What an optimal T2′ certificate looks like

Example 1: triplet cyanocarbene with its C2–C3–H angle at 75°, in 6-31G

Triplet cyanocarbene (C₂HN, SMILES N#C[CH], with its heavy atoms numbered from the left), with its C2–C3–H angle set to 75°. Its nuclei are fixed at these points, in Å:
N 0.01 1.211 0
C2 −0.05 0.015 0
C3 −0.114 −1.255 0
H 0.913 −1.035 0
We keep 14 electrons in 26 localized ROHF/6-31G orbitals of the triplet, and freeze 6 core electrons. Filled in Hartree–Fock: 1 = sp(N), 2 = σ(N–C2), 3 = πz(N–C2), 4 = π(N–C2), 5 = σ(C2–C3), 6 = σ(C3–H). Half filled: 7 = pz(N) − pz(C3), 8 = sp(C3). Empty: 9 = π*(N–C2), 10 = σ*(N–C2), 11 = πz*(N–C2–C3), 12 = σ*(C2–C3), 13 = σ*(C3–H). Outer (empty, and beyond the valence shells): 14–17 = s, px, py, pz on N; 18–21 = s, px, py, pz on C2; 22–25 = s, px, py, pz on C3; 26 = s on H.

H is the Hamiltonian in these orbitals, defined by its integrals rounded to doubles, and E₀ is its lowest triplet energy, in this finite basis and not the continuum. Energies are in millihartree, measured from the Hartree–Fock energy, rounded to −130.47292 hartree. Hartree–Fock means the solution that our iterations reach, which need not be the lowest. Bounds are proved, rounding errors included, and other numbers are only computed. The bounds are rounded outwards, and the windows between them come from the printed numbers. A solve can stop short of its optimum, usually by under 0.1 millihartree, so two solves of the same program can differ slightly.

A lower bound L comes from a semidefinite program that writes H − L as a sum of squares, plus terms that vanish at this electron number and spin. The P, Q and G conditions supply the squares O†O in which O is a sum of terms a_p a_q (P), of terms a†_p a†_q (Q), or of terms a†_p a_q and a constant (G). The T2′ condition supplies (C + u)†(C + u) + (C + v)(C + v)†, whose three-body parts cancel. Here C is a sum of cubic terms a†_p a_q a_r, and u and v are sums of single annihilators. We take the state with S_z = S, and use the terms of T2′ that change S_z by ½. The dual program minimizes the energy over one- and two-electron density matrices that give the vanishing terms a zero mean and no allowed square a negative one. No real state need have these relaxed density matrices. A square's mean is a quadratic form in its coefficients, so each condition says that this form's matrix has no negative eigenvalue. To write it, we normal-order the terms with respect to Hartree–Fock, and count distinct products of spin-orbital operators as orthonormal.

An upper bound comes from a trial state, for which we try two or more choices of orbitals and starting point, suggested by a rough solve with T2′, and keep the most promising. Apart from the bound, we compute the state's second-order perturbation correction, from a random sample of its terms if there are too many to sum. After the rough solve, each solve starts near the trial state's density matrices or from an earlier solution, so a relaxed value that hardly affects the lower bound can stay too close to the trial state's.

A selected-CI trial state of about 1 million determinants in localized orbitals gives E₀ ≤ −299.4, and second-order perturbation theory would lower its energy by 3.1. P, Q and G give E₀ ≥ −390.8, so the window between the bounds is 91.4 wide. Adding T2′ gives E₀ ≥ −306.5, a window of 7.1.

Where the energy is. The pair energy of two occupied orbitals is the mean of the terms of H that move an electron from each into the empty orbitals.
pair (a selection) | in the trial state | relaxed, with P, Q and G | relaxed, with T2′ too
1,1: sp(N), sp(N) | −11.7 | −17.3 | −12.1
1,3: sp(N), πz(N–C2) | −8.0 | −10.3 | −8.4
1,4: sp(N), π(N–C2) | −10.6 | −13.3 | −11.0
2,2: σ(N–C2), σ(N–C2) | −9.6 | −14.9 | −9.9
2,3: σ(N–C2), πz(N–C2) | −14.1 | −18.5 | −14.5
2,4: σ(N–C2), π(N–C2) | −16.8 | −21.0 | −17.1
3,3: πz(N–C2), πz(N–C2) | −14.0 | −17.2 | −14.2
3,4: πz(N–C2), π(N–C2) | −21.3 | −25.4 | −21.6
4,4: π(N–C2), π(N–C2) | −17.5 | −19.6 | −17.6
5,5: σ(C2–C3), σ(C2–C3) | −9.5 | −15.4 | −9.9
6,6: σ(C3–H), σ(C3–H) | −16.3 | −21.4 | −16.7

Where the slack is. The certificate isn't unique, since a conserved quantity such as N̂ times an annihilator can be moved between C and u and v. We move all of those out of C, which makes its coefficients traceless. A block's weight is the sum of its squared coefficients, its rank counts its orthogonal squares that weigh over 1 millihartree, and its slack is the mean of its squares in the trial state. The slacks add up to the window, apart from rounding. With T2′, the ranks can depend on how many squares our solver starts with, and need not be what the optimum requires. With P, Q and G alone:
block | rank | weight | slack
same-spin P | 294 | 19000 | 5.94
opposite-spin P | 338 | 25000 | 11.59
same-spin Q | 6 | 180 | 0.63
opposite-spin Q | 23 | 1700 | 6.88
spin-conserving G | 234 | 33000 | 54.89
spin-flip G | 170 | 8700 | 11.43
With T2′:
block | rank | weight | slack
same-spin P | 124 | 3100 | 0.01
opposite-spin P | 147 | 7400 | 0.09
same-spin Q | 0 | under 1 | 0.00
opposite-spin Q | 2 | 180 | 0.05
spin-conserving G | 24 | 2600 | 0.96
spin-flip G | 15 | 170 | 0.01
T2′ | 58 | 37000 | 5.97

Dressed annihilators. The Hartree–Fock state is annihilated by a_s if s is empty and by a†_s if s is filled. So call a_s the leading term of s, in u if s is empty and in v if it is filled. Let Z be the Gram matrix of the T2′ squares' coefficients, and let W be its block on the leading terms. Column s of Z W⁻¹ defines a square τ_s with the coefficient 1 on the leading term of s and 0 on the other leading terms. Here W is nearly singular, so in forming the τ_s we don't count the leading term of 8↓. With no repulsion, W could be f − μ on the empty orbitals and μ − f on the filled ones, for the Fock matrix f and a Fermi level μ. The table compares them, for the valence orbitals and one outer orbital of each type. It then gives, in thousandths, the trial state's mean of the leading term's square alone (n_s or 1 − n_s, for one spin), its mean of τ_s, and the mean of τ_s at the relaxed density matrices of P, Q and G, where a negative value is a violation. We start the solver with each W_ss near |f_ss − μ|. We stop it once the bound has settled, so a W_ss that hardly affects the bound can still be well off its optimal value.
orbital (a selection) | f_ss | W_ss | leading term alone | τ_s | τ_s, relaxed
1↑ sp(N) | −660 | 324 | 11.9 | 0.78 | −8.7
1↓ sp(N) | −633 | 108 | 13.7 | 1.60 | 0.4
2↑ σ(N–C2) | −1175 | 790 | 10.6 | 0.32 | −6.5
2↓ σ(N–C2) | −1157 | 617 | 11.1 | 0.46 | −7.9
3↑ πz(N–C2) | −575 | 297 | 33.1 | 0.65 | −11.3
3↓ πz(N–C2) | −492 | 97 | 59.9 | 1.49 | −19.7
4↑ π(N–C2) | −535 | 267 | 34.8 | 0.85 | −13.1
4↓ π(N–C2) | −492 | 86 | 105.3 | 2.74 | −1.8
5↑ σ(C2–C3) | −1053 | 690 | 11.4 | 0.40 | −9.4
5↓ σ(C2–C3) | −989 | 479 | 13.7 | 0.65 | −9.5
6↑ σ(C3–H) | −771 | 475 | 17.6 | 0.54 | −11.5
6↓ σ(C3–H) | −704 | 258 | 27.2 | 1.27 | −3.9
7↑ pz(N) − pz(C3) | −430 | 163 | 50.0 | 1.04 | −8.6
7↓ pz(N) − pz(C3) | 82 | 90 | 34.9 | 1.53 | −9.4
8↑ sp(C3) | −615 | 298 | 25.3 | 0.79 | −12.0
8↓ sp(C3) | 45 | 38 | 80.2 | – | –
9↑ π*(N–C2) | 286 | 120 | 51.4 | 1.73 | −22.5
9↓ π*(N–C2) | 324 | 301 | 35.0 | 0.57 | −13.1
10↑ σ*(N–C2) | 985 | 737 | 12.0 | 0.33 | −7.6
10↓ σ*(N–C2) | 997 | 912 | 11.0 | 0.24 | −5.8
11↑ πz*(N–C2–C3) | 281 | 136 | 73.1 | 1.52 | −30.5
11↓ πz*(N–C2–C3) | 385 | 339 | 25.7 | 0.56 | −10.5
12↑ σ*(C2–C3) | 903 | 691 | 11.1 | 0.33 | −8.0
12↓ σ*(C2–C3) | 968 | 894 | 9.1 | 0.21 | −4.7
13↑ σ*(C3–H) | 527 | 355 | 12.6 | 0.38 | −4.0
13↓ σ*(C3–H) | 585 | 550 | 10.5 | 0.21 | −2.6
14↑ outer s(N) | 1689 | 1398 | 3.4 | 0.10 | −0.4
15↑ outer px(N) | 999 | 765 | 3.4 | 0.14 | −0.9
18↑ outer s(C2) | 945 | 789 | 1.6 | 0.13 | −0.5
19↑ outer px(C2) | 806 | 643 | 2.4 | 0.12 | −0.6
26↑ outer s(H) | 819 | 679 | 1.3 | 0.09 | 0.5

Off the diagonal, for spin up:
orbitals (a selection) | f_st | W_st
5,6 (occupied) | −225 | 193
1,2 (occupied) | −202 | 173
4,6 (occupied) | −85 | 70
4,8 (occupied) | 84 | −67
13,26 (empty) | 387 | 320
14,20 (empty) | −375 | −349
10,12 (empty) | 310 | 280
10,18 (empty) | 254 | 213

Double excitations. If the state has the amplitude t on the excitation i↑ j↓ → a↑ b↓, then to first order τ_a needs the term −t a†_b↓ a_j↓ a_i↑ and τ_i the term t a†_j↓ a_b↓ a_a↑, in order to vanish on it. First-order perturbation theory with the diagonal of f gives t = −(ai|bj)/Δ, where Δ = f_aa + f_bb − f_ii − f_jj. The trial state's counterpart is ⟨a†_a↑ a†_b↓ a_j↓ a_i↑⟩.
i,j → a,b (a selection) | (ai|bj) | Δ | first-order t | trial state | coefficient in τ_a | in τ_i
1,1 → 9,9: sp(N), sp(N) → π*(N–C2), π*(N–C2) | 51 | 1903 | −0.027 | −0.031 | 0.041 | −0.051
2,2 → 10,10: σ(N–C2), σ(N–C2) → σ*(N–C2), σ*(N–C2) | 160 | 4314 | −0.037 | −0.044 | 0.041 | −0.043
2,3 → 10,11: σ(N–C2), πz(N–C2) → σ*(N–C2), πz*(N–C2–C3) | 105 | 3037 | −0.035 | −0.035 | 0.036 | −0.038
2,4 → 10,9: σ(N–C2), π(N–C2) → σ*(N–C2), π*(N–C2) | 115 | 2976 | −0.039 | −0.037 | 0.039 | −0.043
3,2 → 11,10: πz(N–C2), σ(N–C2) → πz*(N–C2–C3), σ*(N–C2) | 105 | 3010 | −0.035 | −0.032 | 0.035 | −0.038
3,3 → 11,7: πz(N–C2), πz(N–C2) → πz*(N–C2–C3), [pz(N) − pz(C3)] | 46 | 1430 | −0.032 | −0.031 | 0.026 | −0.059
3,3 → 11,11: πz(N–C2), πz(N–C2) → πz*(N–C2–C3), πz*(N–C2–C3) | 123 | 1733 | −0.071 | −0.088 | 0.093 | −0.094
3,4 → 11,9: πz(N–C2), π(N–C2) → πz*(N–C2–C3), π*(N–C2) | 102 | 1672 | −0.061 | −0.060 | 0.068 | −0.068
4,2 → 9,10: π(N–C2), σ(N–C2) → π*(N–C2), σ*(N–C2) | 115 | 2975 | −0.039 | −0.038 | 0.046 | −0.044
4,3 → 9,7: π(N–C2), πz(N–C2) → π*(N–C2), [pz(N) − pz(C3)] | 55 | 1395 | −0.039 | −0.040 | 0.050 | −0.059
4,3 → 9,11: π(N–C2), πz(N–C2) → π*(N–C2), πz*(N–C2–C3) | 102 | 1698 | −0.060 | −0.060 | 0.085 | −0.076
4,4 → 9,8: π(N–C2), π(N–C2) → π*(N–C2), sp(C3) | 39 | 1358 | −0.029 | −0.051 | 0.031 | −0.065
4,4 → 9,9: π(N–C2), π(N–C2) → π*(N–C2), π*(N–C2) | 142 | 1637 | −0.087 | −0.101 | 0.131 | −0.121
5,5 → 12,12: σ(C2–C3), σ(C2–C3) → σ*(C2–C3), σ*(C2–C3) | 142 | 3913 | −0.036 | −0.044 | 0.045 | −0.040
6,4 → 9,8: σ(C3–H), π(N–C2) → π*(N–C2), sp(C3) | −19 | 1594 | 0.012 | 0.036 | −0.029 | 0.028
6,6 → 13,8: σ(C3–H), σ(C3–H) → σ*(C3–H), sp(C3) | 41 | 2047 | −0.020 | −0.033 | 0.033 | −0.031
6,6 → 13,13: σ(C3–H), σ(C3–H) → σ*(C3–H), σ*(C3–H) | 148 | 2587 | −0.057 | −0.075 | 0.079 | −0.061
7,3 → 11,7: [pz(N) − pz(C3)], πz(N–C2) → πz*(N–C2–C3), [pz(N) − pz(C3)] | 77 | 1285 | −0.060 | −0.109 | 0.090 | −0.092
7,4 → 11,8: [pz(N) − pz(C3)], π(N–C2) → πz*(N–C2–C3), sp(C3) | 47 | 1248 | −0.038 | −0.103 | 0.069 | −0.053
7,4 → 11,9: [pz(N) − pz(C3)], π(N–C2) → πz*(N–C2–C3), π*(N–C2) | 51 | 1527 | −0.033 | −0.032 | 0.043 | −0.043
7,6 → 11,8: [pz(N) − pz(C3)], σ(C3–H) → πz*(N–C2–C3), sp(C3) | −19 | 1460 | 0.013 | 0.034 | −0.035 | 0.029
8,3 → 9,7: sp(C3), πz(N–C2) → π*(N–C2), [pz(N) − pz(C3)] | 35 | 1475 | −0.024 | −0.038 | 0.032 | −0.037
8,3 → 11,8: sp(C3), πz(N–C2) → πz*(N–C2–C3), sp(C3) | 7 | 1433 | −0.005 | −0.032 | 0.019 | −0.016
8,4 → 9,8: sp(C3), π(N–C2) → π*(N–C2), sp(C3) | 28 | 1438 | −0.019 | −0.087 | 0.050 | −0.043

Other terms. These are the largest coefficients of a†_p↓ a_q↓ a_r↑ in some of the τ_s for spin up. Before each we give the integral (sr|pq), to which its product with a†_s contributes.

τ_6, led by σ(C3–H):
p,q,r | (sr|pq) | coefficient
26,13,26: outer s(H), σ*(C3–H), outer s(H) | −68 | 0.16
26,26,13: outer s(H), outer s(H), σ*(C3–H) | −109 | 0.15
26,26,6: outer s(H), outer s(H), σ(C3–H) | 466 | −0.15
13,13,6: σ*(C3–H), σ*(C3–H), σ(C3–H) | 617 | −0.15
26,13,13: outer s(H), σ*(C3–H), σ*(C3–H) | −33 | 0.14
6,6,6: σ(C3–H), σ(C3–H), σ(C3–H) | 660 | −0.11
13,13,13: σ*(C3–H), σ*(C3–H), σ*(C3–H) | −38 | 0.11
13,6,13: σ*(C3–H), σ(C3–H), σ*(C3–H) | 148 | −0.11

τ_8, led by sp(C3):
p,q,r | (sr|pq) | coefficient
8,8,8: sp(C3), sp(C3), sp(C3) | 611 | −0.17
24,24,8: outer py(C3), outer py(C3), sp(C3) | 421 | −0.13
23,23,8: outer px(C3), outer px(C3), sp(C3) | 433 | −0.12
4,8,8: π(N–C2), sp(C3), sp(C3) | −76 | 0.11
22,22,8: outer s(C3), outer s(C3), sp(C3) | 449 | −0.11
22,8,24: outer s(C3), sp(C3), outer py(C3) | −32 | 0.11
22,8,22: outer s(C3), sp(C3), outer s(C3) | 60 | −0.10
8,8,9: sp(C3), sp(C3), π*(N–C2) | −74 | 0.10

τ_11, led by πz*(N–C2–C3):
p,q,r | (sr|pq) | coefficient
1,1,7: sp(N), sp(N), [pz(N) − pz(C3)] | 142 | 0.17
1,11,1: sp(N), πz*(N–C2–C3), sp(N) | 51 | 0.15
11,11,11: πz*(N–C2–C3), πz*(N–C2–C3), πz*(N–C2–C3) | 512 | 0.15
21,11,11: outer pz(C2), πz*(N–C2–C3), πz*(N–C2–C3) | 72 | 0.15
1,3,1: sp(N), πz(N–C2), sp(N) | 38 | 0.15
3,11,3: πz(N–C2), πz*(N–C2–C3), πz(N–C2) | 123 | 0.14
17,17,17: outer pz(N), outer pz(N), outer pz(N) | −88 | 0.14
1,1,3: sp(N), sp(N), πz(N–C2) | 124 | 0.13

How the squares rebuild H. The term a†_s↑ a†_p↓ a_q↓ a_r↑ has the coefficient (sr|pq) in H. The T2′ squares supply it through products of a cubic term with a single operator from u or v, which can carry any of the four indices, and through products of two cubic terms. Up to rounding, the parts in each row add up to the integral.
integral (a selection) | value | single s | single r | single p | single q | two cubic terms | P | Q and G
(2,3|2,3) | 65 | 20 | 4 | 21 | 5 | 6 | 0 | 10
(2,4|2,4) | 72 | 22 | 4 | 27 | 3 | 7 | 0 | 9
(2,10|2,10) | 160 | 32 | 32 | 25 | 40 | 2 | 1 | 29
(3,7|3,7) | 77 | 24 | 2 | 7 | 8 | 25 | 0 | 11
(6,13|6,13) | 148 | 29 | 31 | 15 | 43 | −1 | 14 | 15
(7,11|7,11) | 89 | 15 | 16 | −1 | 24 | 24 | 1 | 10
(7,25|7,25) | 80 | 4 | 25 | 0 | 34 | 1 | 8 | 7
(13,26|13,26) | 87 | 0 | −10 | 0 | −6 | −2 | 105 | 1
(18,21|18,21) | 78 | 1 | −3 | 3 | 0 | 11 | 65 | 0

Example 2: the radical CH₄FN₂ (SMILES N[C](N)F) with its C–N3 bond stretched to 1.60 Å, in 6-31G

The definitions and methods carry over from above, with every symbol now referring to this example.

The radical CH₄FN₂ (SMILES N[C](N)F, with its heavy atoms numbered from the left), with its C–N3 bond stretched from 1.41 to 1.60 Å. Its nuclei are fixed at these points, in Å:
N1 0.048 0.669 −1.227
C 0.296 −0.02 −0.051
N3 −0.161 0.68 1.313
F −0.064 −1.366 −0.058
H5 −0.834 1.18 −1.264
H6 0.149 0.071 −2.035
H7 0.224 1.61 1.4
H8 0.048 0.106 2.118
We keep 25 electrons in 40 localized ROHF/6-31G orbitals of the doublet, and freeze 8 core electrons. Filled in Hartree–Fock: 1 = sp(N1), 2 = σ(N1–C), 3 = σ(N1–H5), 4 = σ(N1–H6), 5 = σ(C–N3), 6 = σ(C–F), 7 = sp(N3), 8 = σ(N3–H7), 9 = σ(N3–H8), 10 = s(F), 11 = p(F), 12 = p′(F). Half filled: 13 = sp(C). Empty: 14 = σ*(N1–C), 15 = σ*(N1–H5), 16 = σ*(N1–H6), 17 = σ*(C–N3), 18 = σ*(C–F), 19 = σ*(N3–H7), 20 = σ*(N3–H8). Outer (empty, and beyond the valence shells): 21–24 = s, px, py, pz on N1; 25–28 = s, px, py, pz on C; 29–32 = s, px, py, pz on N3; 33–36 = s, px, py, pz on F; 37 = s on H5; 38 = s on H6; 39 = s on H7; 40 = s on H8.

H is the Hamiltonian in these orbitals, defined by its integrals rounded to doubles, and E₀ is its lowest doublet energy, in this finite basis and not the continuum. Energies are in millihartree, measured from the Hartree–Fock energy, rounded to −248.37000 hartree.

A selected-CI trial state of about 500,000 determinants in localized orbitals gives E₀ ≤ −429.3, and second-order perturbation theory would lower its energy by 26.3. P, Q and G give E₀ ≥ −586.5, so the window between the bounds is 157.2 wide. Adding T2′ gives E₀ ≥ −457.6, a window of 28.3.

Where the energy is.
pair (a selection) | in the trial state | relaxed, with P, Q and G | relaxed, with T2′ too
2,2: σ(N1–C), σ(N1–C) | −13.3 | −20.1 | −14.1
3,3: σ(N1–H5), σ(N1–H5) | −17.2 | −23.2 | −18.0
4,4: σ(N1–H6), σ(N1–H6) | −17.9 | −24.5 | −18.8
6,6: σ(C–F), σ(C–F) | −16.9 | −21.7 | −17.5
6,12: σ(C–F), p′(F) | −15.6 | −19.5 | −17.0
8,8: σ(N3–H7), σ(N3–H7) | −17.9 | −24.4 | −18.8
10,12: s(F), p′(F) | −11.9 | −16.2 | −13.0
11,12: p(F), p′(F) | −14.7 | −16.6 | −15.9

Where the slack is. With P, Q and G alone:
block | rank | weight | slack
same-spin P | 501 | 27000 | 8.25
opposite-spin P | 619 | 32000 | 16.57
same-spin Q | 23 | 930 | 2.03
opposite-spin Q | 53 | 4400 | 11.06
spin-conserving G | 567 | 64000 | 102.38
spin-flip G | 396 | 15000 | 16.78
With T2′:
block | rank | weight | slack
same-spin P | 163 | 3800 | 0.01
opposite-spin P | 194 | 9900 | 0.33
same-spin Q | 0 | under 1 | 0.00
opposite-spin Q | 6 | 470 | 0.13
spin-conserving G | 39 | 4100 | 4.11
spin-flip G | 29 | 320 | 0.01
T2′ | 86 | 66000 | 23.62

Dressed annihilators.
orbital (a selection) | f_ss | W_ss | leading term alone | τ_s | τ_s, relaxed
1↑ sp(N1) | −506 | 256 | 10.6 | 1.30 | −7.7
1↓ sp(N1) | −480 | 167 | 13.9 | 2.27 | −4.0
2↑ σ(N1–C) | −966 | 686 | 12.0 | 1.00 | −10.8
2↓ σ(N1–C) | −937 | 577 | 13.1 | 1.17 | −13.2
3↑ σ(N1–H5) | −847 | 599 | 11.8 | 0.75 | −7.4
3↓ σ(N1–H5) | −833 | 514 | 12.7 | 0.93 | −9.4
4↑ σ(N1–H6) | −841 | 595 | 12.1 | 0.82 | −8.5
4↓ σ(N1–H6) | −837 | 518 | 12.1 | 0.88 | −8.3
5↑ σ(C–N3) | −774 | 530 | 19.1 | 1.31 | −13.5
5↓ σ(C–N3) | −742 | 415 | 20.7 | 1.66 | −16.3
6↑ σ(C–F) | −1103 | 798 | 13.9 | 0.97 | −6.7
6↓ σ(C–F) | −1076 | 689 | 14.8 | 1.21 | −8.5
7↑ sp(N3) | −508 | 246 | 9.8 | 1.18 | −4.9
7↓ sp(N3) | −479 | 165 | 14.8 | 2.69 | −1.9
8↑ σ(N3–H7) | −837 | 592 | 12.1 | 0.80 | −8.0
8↓ σ(N3–H7) | −833 | 513 | 12.3 | 0.87 | −7.8
9↑ σ(N3–H8) | −835 | 590 | 12.1 | 0.81 | −7.8
9↓ σ(N3–H8) | −831 | 511 | 12.3 | 0.89 | −7.8
10↑ s(F) | −1245 | 887 | 5.7 | 0.57 | −3.3
10↓ s(F) | −1232 | 815 | 5.9 | 0.67 | −4.1
11↑ p(F) | −666 | 342 | 7.4 | 0.69 | −2.0
11↓ p(F) | −638 | 269 | 10.9 | 1.21 | −2.8
12↑ p′(F) | −643 | 349 | 8.5 | 0.96 | −2.8
12↓ p′(F) | −639 | 253 | 8.4 | 1.03 | −0.9
13↑ sp(C) | −387 | 136 | 12.2 | 2.54 | 11.3
13↓ sp(C) | 192 | 60 | 17.3 | 3.28 | −17.5
14↑ σ*(N1–C) | 643 | 379 | 13.0 | 1.26 | −10.8
14↓ σ*(N1–C) | 676 | 496 | 11.9 | 1.00 | −9.1
15↑ σ*(N1–H5) | 576 | 346 | 11.4 | 1.37 | −3.7
15↓ σ*(N1–H5) | 590 | 436 | 10.2 | 0.64 | −2.7
16↑ σ*(N1–H6) | 578 | 343 | 10.2 | 0.81 | −1.9
16↓ σ*(N1–H6) | 580 | 429 | 10.2 | 0.64 | −2.8
17↑ σ*(C–N3) | 429 | 182 | 20.7 | 2.05 | −12.3
17↓ σ*(C–N3) | 465 | 305 | 18.5 | 1.41 | −11.2
18↑ σ*(C–F) | 453 | 199 | 16.9 | 1.91 | −12.1
18↓ σ*(C–F) | 493 | 322 | 14.8 | 1.29 | −10.2
19↑ σ*(N3–H7) | 591 | 353 | 10.4 | 0.75 | −1.9
19↓ σ*(N3–H7) | 594 | 445 | 10.3 | 0.63 | −2.9
20↑ σ*(N3–H8) | 594 | 355 | 10.3 | 0.72 | −2.0
20↓ σ*(N3–H8) | 596 | 447 | 10.3 | 0.60 | −2.9
21↑ outer s(N1) | 1553 | 1298 | 1.4 | 0.21 | −0.5
22↑ outer px(N1) | 1064 | 834 | 4.0 | 0.39 | −0.9
25↑ outer s(C) | 1031 | 814 | 1.6 | 0.35 | −1.0
26↑ outer px(C) | 801 | 602 | 4.2 | 0.43 | −1.2
33↑ outer s(F) | 2208 | 1892 | 3.2 | 0.21 | −1.3
34↑ outer px(F) | 1604 | 1299 | 6.6 | 0.34 | −1.4
37↑ outer s(H5) | 892 | 687 | 0.9 | 0.36 | 0.2

Off the diagonal, for spin up:
orbitals (a selection) | f_st | W_st
6,10 (occupied) | −410 | 349
8,9 (occupied) | −173 | 151
2,4 (occupied) | −165 | 138
3,4 (occupied) | −156 | 137
20,40 (empty) | 400 | 334
15,37 (empty) | 389 | 321
33,35 (empty) | 277 | 272
14,24 (empty) | −178 | −140

Double excitations.
i,j → a,b (a selection) | (ai|bj) | Δ | first-order t | trial state | coefficient in τ_a | in τ_i
1,1 → 23,23: sp(N1), sp(N1) → outer py(N1), outer py(N1) | 66 | 3091 | −0.021 | −0.024 | 0.026 | −0.016
2,2 → 14,14: σ(N1–C), σ(N1–C) → σ*(N1–C), σ*(N1–C) | 165 | 3222 | −0.051 | −0.063 | 0.062 | −0.061
3,3 → 15,15: σ(N1–H5), σ(N1–H5) → σ*(N1–H5), σ*(N1–H5) | 167 | 2846 | −0.059 | −0.075 | 0.068 | −0.066
4,4 → 16,16: σ(N1–H6), σ(N1–H6) → σ*(N1–H6), σ*(N1–H6) | 170 | 2836 | −0.060 | −0.077 | 0.071 | −0.067
5,5 → 17,17: σ(C–N3), σ(C–N3) → σ*(C–N3), σ*(C–N3) | 166 | 2410 | −0.069 | −0.091 | 0.095 | −0.090
5,7 → 17,13: σ(C–N3), sp(N3) → σ*(C–N3), sp(C) | −46 | 1874 | 0.025 | 0.034 | −0.032 | 0.034
6,6 → 18,18: σ(C–F), σ(C–F) → σ*(C–F), σ*(C–F) | 168 | 3125 | −0.054 | −0.066 | 0.059 | −0.071
6,11 → 18,13: σ(C–F), p(F) → σ*(C–F), sp(C) | 51 | 2386 | −0.021 | −0.024 | 0.020 | −0.029
7,7 → 30,30: sp(N3), sp(N3) → outer px(N3), outer px(N3) | 110 | 3027 | −0.036 | −0.043 | 0.045 | −0.032
7,9 → 30,20: sp(N3), σ(N3–H8) → outer px(N3), σ*(N3–H8) | 71 | 2950 | −0.024 | −0.024 | 0.025 | −0.020
9,7 → 20,30: σ(N3–H8), sp(N3) → σ*(N3–H8), outer px(N3) | 71 | 2933 | −0.024 | −0.023 | 0.023 | −0.022
11,11 → 34,34: p(F), p(F) → outer px(F), outer px(F) | 156 | 4528 | −0.034 | −0.037 | 0.039 | −0.035
11,12 → 34,36: p(F), p′(F) → outer px(F), outer pz(F) | 127 | 4553 | −0.028 | −0.027 | 0.029 | −0.027
12,11 → 36,34: p′(F), p(F) → outer pz(F), outer px(F) | 127 | 4542 | −0.028 | −0.027 | 0.029 | −0.025
12,12 → 36,36: p′(F), p′(F) → outer pz(F), outer pz(F) | 173 | 4567 | −0.038 | −0.041 | 0.043 | −0.035

Other terms.

τ_2, led by σ(N1–C):
p,q,r | (sr|pq) | coefficient
15,15,14: σ*(N1–H5), σ*(N1–H5), σ*(N1–C) | 108 | −0.08
16,16,14: σ*(N1–H6), σ*(N1–H6), σ*(N1–C) | 107 | −0.08
1,1,14: sp(N1), sp(N1), σ*(N1–C) | 116 | −0.08
3,3,14: σ(N1–H5), σ(N1–H5), σ*(N1–C) | 112 | −0.08
4,4,14: σ(N1–H6), σ(N1–H6), σ*(N1–C) | 113 | −0.08
23,23,14: outer py(N1), outer py(N1), σ*(N1–C) | 88 | −0.07
24,24,14: outer pz(N1), outer pz(N1), σ*(N1–C) | 82 | −0.07
22,22,14: outer px(N1), outer px(N1), σ*(N1–C) | 89 | −0.07

τ_6, led by σ(C–F):
p,q,r | (sr|pq) | coefficient
10,10,18: s(F), s(F), σ*(C–F) | −191 | 0.13
12,12,18: p′(F), p′(F), σ*(C–F) | −190 | 0.11
11,11,18: p(F), p(F), σ*(C–F) | −184 | 0.11
35,35,18: outer py(F), outer py(F), σ*(C–F) | −147 | 0.11
34,34,18: outer px(F), outer px(F), σ*(C–F) | −149 | 0.11
36,36,18: outer pz(F), outer pz(F), σ*(C–F) | −151 | 0.10
33,33,18: outer s(F), outer s(F), σ*(C–F) | −120 | 0.09
35,35,6: outer py(F), outer py(F), σ(C–F) | 605 | −0.08

τ_7, led by sp(N3):
p,q,r | (sr|pq) | coefficient
30,30,7: outer px(N3), outer px(N3), sp(N3) | 551 | −0.13
7,13,7: sp(N3), sp(C), sp(N3) | 72 | −0.12
7,7,7: sp(N3), sp(N3), sp(N3) | 690 | −0.11
31,31,7: outer py(N3), outer py(N3), sp(N3) | 463 | −0.10
29,29,7: outer s(N3), outer s(N3), sp(N3) | 474 | −0.10
32,32,7: outer pz(N3), outer pz(N3), sp(N3) | 462 | −0.09
30,13,30: outer px(N3), sp(C), outer px(N3) | 28 | −0.09
30,29,7: outer px(N3), outer s(N3), sp(N3) | −87 | 0.08

τ_13, led by sp(C):
p,q,r | (sr|pq) | coefficient
26,26,13: outer px(C), outer px(C), sp(C) | 437 | −0.19
25,26,13: outer s(C), outer px(C), sp(C) | 76 | −0.18
37,15,15: outer s(H5), σ*(N1–H5), σ*(N1–H5) | −12 | 0.17
37,37,15: outer s(H5), outer s(H5), σ*(N1–H5) | −44 | 0.17
26,25,13: outer px(C), outer s(C), sp(C) | 76 | −0.16
13,13,13: sp(C), sp(C), sp(C) | 580 | −0.16
37,15,37: outer s(H5), σ*(N1–H5), outer s(H5) | −18 | 0.15
40,13,40: outer s(H8), sp(C), outer s(H8) | 1 | 0.13

How the squares rebuild H.
integral (a selection) | value | single s | single r | single p | single q | two cubic terms | P | Q and G
(4,16|4,16) | 170 | 39 | 30 | 33 | 36 | −4 | 13 | 23
(6,18|35,18) | −79 | −34 | 2 | −26 | 5 | −8 | 0 | −18
(10,11|10,11) | 140 | 32 | 10 | 37 | 16 | −1 | 0 | 46
(10,11|33,34) | 95 | 25 | 8 | 13 | 36 | 12 | 0 | 1
(10,12|10,12) | 144 | 38 | 16 | 34 | 13 | −1 | 0 | 45
(10,12|33,36) | 103 | 31 | 17 | 8 | 37 | 10 | 0 | 0
(12,36|12,36) | 173 | 13 | 56 | 9 | 60 | −4 | 1 | 39
(12,36|18,35) | −76 | −7 | −27 | 1 | −26 | −3 | 0 | −15
(25,26|25,26) | 99 | 3 | −5 | 6 | 3 | 21 | 71 | 1
(33,36|33,36) | 95 | 6 | 29 | 4 | 30 | 11 | 14 | 0